Free energy of a lattice gas with plaquette interactions

Each site of the infinite square lattice is empty (0) or occupied (1). Every 2×2 block has Boltzmann weight 2 with no particle, one particle or just an adjacent pair; 1 with three particles or four particles; and is otherwise forbidden. Bound κ = lim Z^(1/N), where Z sums these weights on a rectangle of N sites with free boundaries. The free energy per site is −kT ln κ.

Bounds are rounded outwards (lower ones down, upper ones up). Gaps and percentages come from the printed numbers.

Let λₙ and μₙ be the growth factors of Z per row on an open strip and on a cylinder, with rows of n sites. Building Z column by column instead uses a matrix S that is symmetric, because the weights are mirror symmetric. Rayleigh's principle for S, with half of a strip as trial vector, gives κ^(n−m) ≥ λₙ/λₘ for odd m < n, and tr Sⁿ gives κⁿ ≤ μₙ for even n (Calkin–Wilf).

Each growth factor is the top eigenvalue of a transfer matrix T. Rows equivalent under spatial symmetry form one class. Entry (i, j) sums the weights of all rows of class j that can follow one of class i. Rows that are forbidden, or that nothing can follow, are left out.

Strip of 1, on 0, 1: T = [1 1; 1 1], so λ₁ = 2.
Strip of 2, on 00, 01, 11: T = [2 4 2; 2 2 1; 2 2 1], so λ₂ = 6.
Cylinder of 2, joined both ways round, on 00, 01, 11: T = [4 8 4; 4 4 1; 4 2 1] has the characteristic factor x³ − 9x² − 26x + 24, so μ₂ ≈ 11.140.
Strip of 3, on 000, 001, 010, 011, 101, 111: T = [4 8 4 8 4 4; 4 8 0 2 4 2; 4 0 4 4 0 1; 4 2 2 3 0 1; 4 8 0 0 4 1; 4 4 1 2 1 1] maps (58, 43, 23, 24, 39, 28) to (1128, 836, 448, 464, 760, 542), so 464/24 ≤ λ₃ ≤ 760/39. Numerically, λ₃ ≈ 19.435.
Cylinder of 3, on 000, 001, 011, 111: T = [8 24 24 8; 8 8 8 2; 8 8 4 1; 8 6 3 1] maps (47, 23, 20, 18) to (1552, 756, 658, 592), so 756/23 ≤ μ₃ ≤ 1552/47. Numerically, μ₃ ≈ 32.941.
Strip of 4, on 0000, 0001, 0010, 0011, 0101, 0110, 0111, 1001, 1011, 1111: T = [8 16 16 16 16 8 16 8 16 8; 8 16 8 12 8 0 4 8 12 4; 8 8 8 4 8 4 6 0 4 2; 8 12 4 4 4 2 4 4 4 2; 8 8 8 4 8 0 2 0 4 1; 8 0 8 4 0 4 4 0 0 1; 8 4 6 4 2 2 3 0 1 1; 8 16 0 8 0 0 0 8 8 2; 8 12 4 4 4 0 1 4 4 1; 8 8 4 4 2 1 2 2 2 1] maps (46, 33, 21, 21, 19, 12, 14, 24, 20, 16) to (2832, 2020, 1280, 1296, 1160, 740, 850, 1448, 1214, 982), so 1448/24 ≤ λ₄ ≤ 1296/21. Numerically, λ₄ ≈ 61.197.
Cylinder of 4, on 0000, 0001, 0011, 0101, 0111, 1111: T = [16 64 64 32 64 16; 16 32 16 16 20 4; 16 16 16 0 8 2; 16 32 0 16 8 1; 16 20 8 4 5 1; 16 16 8 2 4 1] maps (33, 16, 10, 13, 10, 9) to (3392, 1644, 1042, 1337, 1039, 939), so 1644/16 ≤ μ₄ ≤ 939/9. Numerically, μ₄ ≈ 103.13.

Each eigenvalue lies between a Rayleigh quotient and the largest ratio (Tv)ᵢ/vᵢ of a positive vector (Collatz–Wielandt), and what follows uses those enclosures unrounded, or the exact values. The table skips some odd n, takes the best m, and gives the least gap so far in ln κ over the estimated entropy, Δ ≈ 0.516 per site.
n | m | κ ≥ | κ ≤ | gap/Δ | time
2 | 1 | 3.0000 | 3.3378 | 21% | <0.01 s
3 | 1 | 3.1172 | – | 13% | <0.01 s
4 | 3 | 3.1488 | 3.1868 | 2.3% | <0.01 s
5 | 3 | 3.1639 | – | 1.4% | <0.01 s
6 | 5 | 3.1684 | 3.1735 | 0.31% | <0.01 s
8 | 7 | 3.17085 | 3.17159 | 0.045% | <0.01 s
10 | 9 | 3.17114 | 3.17127 | 0.0079% | 0.01 s
12 | 11 | 3.171183 | 3.171205 | 0.0013% | 0.04 s
14 | 13 | 3.1711882 | 3.1711924 | 0.00026% | 0.2 s
16 | 15 | 3.17118881 | 3.17118968 | 5.3×10⁻⁵% | 0.7 s

Parity matters here: λ₃/λ₂ = 3.239 exceeds κ. In ln κ, the row n = 4 lies 1.4% of Δ below the best lower bound and 0.95% above the best upper one, whereas the naive λ₄^(1/4) = 2.797 lies 24% below the lower.

Altogether 1.15410653 ≤ ln κ ≤ 1.15410682. Averaging each interaction independently, like Pauling, gives κ ≈ 2 × 23/16 = 2.8750, whose logarithm lies 19% of Δ below the lower bound.